The hyperfine ground state of an organic radical with 19 nuclei

A spin 1/2, S₁, has H = Σ A S₁·I (model values, MHz) with 6 × ¹³C (I = 1/2, A = 60), 3 × ²H (I = 1, A = 15), 4 × ¹³C (I = 1/2, A = 4), 4 × ¹H (I = 1/2, A = −12) and 2 × ²H (I = 1, A = −20). Bound the lowest energy E₀.

Bounds are rounded outwards (lower ones down, upper ones up), term by term in the sums for δ. Errors come from the printed bounds.

E₀ is at least the sum of the minima of H's parts, and for spins a ≤ b a dot product lies between −a(b+1) and ab. Nucleus by nucleus, E₀ ≥ −6×60×(1/2)×(1/2 + 1) − 3×15×(1/2)×(1 + 1) − 4×4×(1/2)×(1/2 + 1) − 4×12×(1/2)×(1/2) − 2×20×(1/2)×1 = −359.

Call the groups' total spins S₂ to S₆. A star of bonds has no sign problem, so by Perron–Frobenius the ground state has each at its largest size, K = 6×1/2 = 3 for S₂, 3×1 = 3 for S₃, 4×1/2 = 2 for S₄, 4×1/2 = 2 for S₅ and 2×1 = 2 for S₆. Lieb–Mattis gives its total spin, S = |3 + 3 + 2 − 2 − 2 − 1/2| = 7/2. The collinear state gives E₀ ≤ −(1/2)×(60×3 + 15×3 + 4×2 + 12×2 + 20×2) = −148.5, and group by group E₀ ≥ −60×(1/2)×(3 + 1) − 15×(1/2)×(3 + 1) − 4×(1/2)×(2 + 1) − 12×(1/2)×2 − 20×(1/2)×2 = −188.

Slice the couplings into nested layers, each with one coupling to a sum of spins S(…):
  45 S₁·S₂ ≥ −45×(1/2)×(3 + 1) = −90
  11 S₁·S(2,3) ≥ −11×(1/2)×(6 + 1) = −38.5
  4 S₁·S(2,3,4) ≥ −4×(1/2)×(8 + 1) = −18
  −12 S₁·S₅ ≥ −12×(1/2)×2 = −12
  −20 S₁·S₆ ≥ −20×(1/2)×2 = −20
So E₀ ≥ −178.5.

The negative couplings give at least −32, and the positive ones can be treated better. For spin 1/2 and A > 0 the ground state has every group up and the central spin down, mixed with single flip-flops. Its energy is −ΣAK/2 − δ, where the secular equation reads δ = Σ A²K/(2ΣAK + 2δ − A). Here 2ΣAK = 466 and A²K = 60²×3 = 10800, 15²×3 = 675, 4²×2 = 32. The right side falls with δ, so upper and lower bounds alternate, starting from half the largest A:
  δ ≤ 30 gives δ ≥ 10800/466 + 675/511 + 32/522 ≥ 23.17 + 1.32 + 0.06 = 24.55
  δ ≥ 24.55 gives δ ≤ 10800/455.1 + 675/500.1 + 32/511.1 ≤ 23.74 + 1.35 + 0.07 = 25.16
  δ ≤ 25.16 gives δ ≥ 10800/456.32 + 675/501.32 + 32/512.32 ≥ 23.667 + 1.346 + 0.062 = 25.075
  δ ≥ 25.075 gives δ ≤ 10800/456.15 + 675/501.15 + 32/512.15 ≤ 23.677 + 1.347 + 0.063 = 25.087
So E₀ ≥ −32 − (466/4 + 25.087) = −173.587.

From above, couple spins of sizes a and b to c (a ⊗ b → c), step by step. In a coupled state Sᵢ acts as gᵢS(X) (projection theorem), with g = 1 at first. Joining X to Y adds the energy G times the product S(X)·S(Y), where G = Σ A gᵢgⱼ over the bonds between them:
  Align S(1,5,6) to 9/2: g = 1/9 for spin 1/2 and 4/9 for spin 2, inner bonds −12×1 − 20×1 = −32.
  S(1,5,6) with S₂, 9/2 ⊗ 3 → 3/2: product (3.75 − 24.75 − 12)/2 = −16.5, G = 60×(1/9) = 20/3, energy −110; g scales by (24.75 − 16.5)/3.75 = 11/5 and −6/5.
  S(1,2,5,6) with S₃, 3/2 ⊗ 3 → 3/2: product (3.75 − 3.75 − 12)/2 = −6, G = 15×(11/45) = 11/3, energy −22; g scales by (3.75 − 6)/3.75 = −3/5 and 8/5.
  S(1,2,3,5,6) with S₄, 3/2 ⊗ 2 → 7/2: product (15.75 − 3.75 − 6)/2 = 3, G = 4×(−11/75) = −44/75, energy −1.76.
So E₀ ≤ −32 − 110 − 22 − 1.76 = −165.76, with S = 7/2.

Diagonalizing 855 states certifies −171.91 ≤ E₀ ≤ −171.90 MHz. Measured from the upper end, and relative to the 23.4 that it gains below the collinear state, the errors are 800% for nuclei, 69% for groups, 28% for layers, 7.2% for δ and 26% for the coupled state. At total Sᶻ = 7/2, ⟨Sᶻ⟩ ≈ −0.340 for S₁, 2.331 for S₂, 2.583 for S₃, 1.912 for S₄, −1.504 for S₅ and −1.482 for S₆.